Sum-rule bounds on the frontier π polarizability of 1,8-naphthyridine

1,8-Naphthyridine, C₈H₆N₂, has the SMILES c1cnc2ncccc2c1, whose order numbers its heavy atoms. It is held planar, with these (y, z) in Å and their images under y → −y: C1 (2.40, −0.39), C2 (2.29, 1.03), N3 (1.15, 1.69), C4 (0, 0.97), C8 (−1.25, −1.13), C9 (0, −0.47). Hydrogens lie on the outer bisectors, with C–H = 1.09 Å. Ĥ is the Coulomb Hamiltonian of 8 of its 10 valence π electrons (60 electrons in all are frozen) in 9 orbitals: π₂² π₃² π₄² π₅² of Hartree–Fock (RHF) in 6-31G, and the 5 virtual π combinations closest to the STO-3G space. Its rounded integrals define a finite-basis problem, not the continuum one. Energies are in Eh, with totals counted from E(RHF) = −415.159 Eh. The Fock levels are π₂ −0.489 (19% each on C2 and C6), π₃ −0.441 (18% each on C10 and C8), π₄ −0.341, π₅ −0.341, π₆ 0.132 (19% each on C10 and C8), π₇ 0.181 (23% on C4), π₈ 0.253 (16% each on C10 and C8), π₉ 0.344 (18% each on C1 and C7) and π₁₀ 0.471 (20% on C9). Percentages are uncertified weights of orbitals on atoms and, below, of vectors in excitations i → a of the RHF determinant (only the largest are listed).

ψ is the lowest of 2676 ¹A₁ states (in C₂v). An excited state n, at ω above it, has strength s = |⟨n|Y|ψ⟩|², where Y sums the electrons' coordinates. Bound α_yy = 2Σs/ω, and likewise α_zz, in atomic units, from the sums m_k = Σsωᵏ, which are expectation values in ψ, and a sharp floor under ω. Bounds are rounded outwards. Widths are taken from the printed bounds; other table entries, intermediate steps and diagnostics use unrounded values.

Y takes ψ into 2616 excited ¹B₂ states, as 45% π₅ → π₆ and 37% π₄ → π₇. The lowest (47% π₅ → π₆) has ω ≥ Δ = 0.225. Both ψ and Δ come from an untimed diagonalization, and are then verified. The sums are m₀ = 10.2361, m₁ = 4.03267, m₂ = 1.73130 and m₃ = 0.878570. Putting every ω at Δ gives Unsöld's α_yy ≤ 2m₀/Δ = 20.472/0.225 ≈ 91.0. The mean is a₁ = m₁/m₀ = 0.39397, so by convexity α_yy ≥ 20.472/0.39397 ≈ 51.9. With the variance b₁² = m₂/m₀ − a₁² ≈ 0.01393, the worst case is a 2×2 matrix with elements a₁, b₁ and a* that has one level at Δ. That needs a* = 0.225 + 0.01393/(0.39397 − 0.225) ≈ 0.3074, so α_yy ≤ 20.472/(0.39397 − 0.01393/0.3074) ≈ 58.8. From m₃ the true element is a₂ ≈ 0.9843, and 20.472/(0.39397 − 0.01393/0.9843) ≈ 53.89 is a lower bound again. In general the sums through m_2k fix k Lanczos steps, and α_yy = 2m₀/(a₁ − b₁²/(a₂ − b₂²/…)). As the derivatives of 1/ω alternate in sign, this is too low when cut off after a_k (Gauss), and too high when closed by the a* that puts a pole at Δ (Radau):
k | a_k | b_k | a* | α_yy ≥ | ≤ | width/middle
1 | 0.3940 | 0.1180 | 0.3074 | 51.9 | 58.8 | 12%
2 | 0.9843 | 0.3095 | 0.3665 | 53.89 | 54.64 | 1.4%
3 | 1.023 | 0.5445 | 0.6768 | 54.11 | 54.31 | 0.37%
4 | 1.318 | 0.6606 | 0.9055 | 54.180 | 54.245 | 0.12%
5 | 1.471 | 0.7391 | 1.192 | 54.209 | 54.233 | 0.044%
6 | 1.785 | 0.8246 | 1.371 | 54.2216 | 54.2296 | 0.015%

The 6 steps take 41 ms. At k = 2, Gauss puts the rounded strengths 9.87 at 0.371 and 0.37 at 1.007, and Radau 0.80 at 0.225, 9.22 at 0.391 and 0.22 at 1.129. The uncertified spectrum's main lines are 0.546 at 0.341 (28% π₃ → π₆), 4.71 at 0.362 (28% π₄ → π₇) and 3.97 at 0.382 (19% π₂ → π₇). Radau's pole at Δ gives 13% of its bound, but the real level only 2.9% of α_yy. The upper side has 55% of the unrounded slack. The oscillator strengths sum to 2m₁ = 8.07, against 8 active electrons.

Z takes ψ into 2675 excited ¹A₁ states, as 30% π₅ → π₇, 29% π₄ → π₆ and 26% π₃ → π₈. The lowest (26% π₅ → π₈) has ω ≥ Δ = 0.301. Here m₀ = 6.818, so α_zz ≤ 13.64/0.301 ≈ 45.4, and then:
k | a_k | b_k | a* | α_zz ≥ | ≤ | width/middle
1 | 0.4469 | 0.1180 | 0.3964 | 30.5 | 33.2 | 8.5%
2 | 0.8108 | 0.3449 | 0.5881 | 31.72 | 32.16 | 1.4%
3 | 0.9319 | 0.4391 | 0.8616 | 31.967 | 32.064 | 0.30%
4 | 1.478 | 0.5231 | 0.7452 | 32.015 | 32.036 | 0.066%

By each table's last row, the difference α_yy − α_zz lies in [22.1856, 22.2146], and its sign is settled at k = 1. At a frequency ν < 0.225, 2/ω becomes 1/(ω − ν) + 1/(ω + ν). At k = 6, the ν² coefficient of α_yy lies in [406.7, 408.7], and α_yy(ν) in:
ν | k = 1 | k = 2 | k = 6
0.068 | [53.5, 62.4] | [55.7, 56.9] | [56.175, 56.196]
0.14 | [59.4, 80.3] | [62.7, 66.1] | [63.71, 63.89]
0.2 | [70.0, 177.3] | [75.6, 98.1] | [78.8, 81.9]